Thermal magnetization of the spin-½ anisotropic XY model in a field on the dual bow-tie lattice with two types of bond at T = 6

The infinite dual bow-tie lattice has sites A, B and C in each cell (x,y). With a bare letter meaning cell 0, the bonds of type 1 are the translates of A–B, A–C(0,−1) and B–C; those of type 2 are the translates of A–B(1,0) and B–C(−1,0). Each site has Pauli matrices X, Y, Z, and H is the sum of −2 XᵢXⱼ − YᵢYⱼ over bonds of type 1, XᵢXⱼ + (1/2) YᵢYⱼ over bonds of type 2 and −2 Zᵢ over sites. Bound ⟨Z₁⟩, where spin 1 is on A, in any equilibrium state at temperature T = 6 that has all of H's symmetries.

Bounds are rounded outwards (lower ones down, upper ones up), unless marked "about". Gaps come from the printed numbers.

In equilibrium no local operator a can lower the free energy, which gives the energy–entropy balance ⟨a†[H,a]⟩/T ≥ ⟨a†a⟩ ln(⟨a†a⟩/⟨aa†⟩). The right side is convex, and so at least its tangent (1 + t)⟨a†a⟩ − c⟨aa†⟩ whenever c ≥ eᵗ.

Number the nearby sites 2 = B, 3 = C(0,−1), 4 = B(1,0), 5 = C, 6 = A(−1,0), 7 = C(−1,0). Then [H, X₁] = 2iZ₁Y₂ + 2iZ₁Y₃ − iZ₁Y₄ − 4iY₁ and [H, Z₁] = 4iY₁X₂ − 2iX₁Y₂ + 4iY₁X₃ − 2iX₁Y₃ − 2iY₁X₄ + iX₁Y₄, and so on. Symmetry, with complex conjugation, reduces the averages needed below to m₁ = ⟨Z₁⟩, m₂ = ⟨X₁X₂⟩, m₃ = ⟨Y₁Y₂⟩, m₄ = ⟨Y₁Y₄⟩, m₅ = ⟨X₁X₄⟩, m₆ = ⟨Y₁Y₃⟩ and m₇ = ⟨X₁X₃⟩. Each inequality is scaled to whole numbers.

For a lower bound:
a = X₁ + iY₁ has ⟨a†a⟩ = 2 − 2m₁, ⟨aa†⟩ = 2 + 2m₁ and ⟨a†[H,a]⟩ = −8 + 8m₁ + 4m₂ + 2m₃ − m₄ − 2m₅ + 2m₆ + 4m₇, and with t = 1/4, c = 9/7 gives −53 + 269m₁ + 28m₂ + 14m₃ − 7m₄ − 14m₅ + 14m₆ + 28m₇ ≥ 0.
As no m exceeds 1 in size, m₁ ≥ −52/269, about −0.193.

For an upper bound:
a = X₁ − iY₁ has ⟨a†a⟩ = 2 + 2m₁, ⟨aa†⟩ = 2 − 2m₁ and ⟨a†[H,a]⟩ = 8 + 8m₁ + 4m₂ + 2m₃ − m₄ − 2m₅ + 2m₆ + 4m₇, and with t = 3/2, c = 9/2 gives 32 − 76m₁ + 4m₂ + 2m₃ − m₄ − 2m₅ + 2m₆ + 4m₇ ≥ 0.
As no m exceeds 1 in size, m₁ ≤ 47/76, about 0.618.

Imposing this for every a on k connected sites, at 12 equally spaced t up to ±1.375, with stationarity and positive density matrices on k + 1 sites, is a semidefinite program. Gaps are relative to the last interval's midpoint, 0.277.
k | shapes of k sites | unknown averages | m₁ ≥ | m₁ ≤ | gap | time
1 | 2 | 11 | −0.147 | 0.528 | 244% | 0.3 s
2 | 3 | 74 | 0.127 | 0.412 | 103% | 0.5 s
3 | 7 | 605 | 0.185 | 0.369 | 66% | 27 s

At k = 2, the range is [−0.985, 0.985] without the balance inequalities, [0.103, 0.655] with only the negative t, [0.120, 0.412] with only the positive t, and [0.113, 0.420] with four t up to ±1.125. Leaving out stationarity gives [0.123, 0.414]. At other temperatures, with the t spaced to suit, it is [0.072, 0.093] at T = 24, [0.115, 0.202] at T = 12, [0.066, 0.654] at T = 3 and [−0.014, 0.785] at T = 3/2.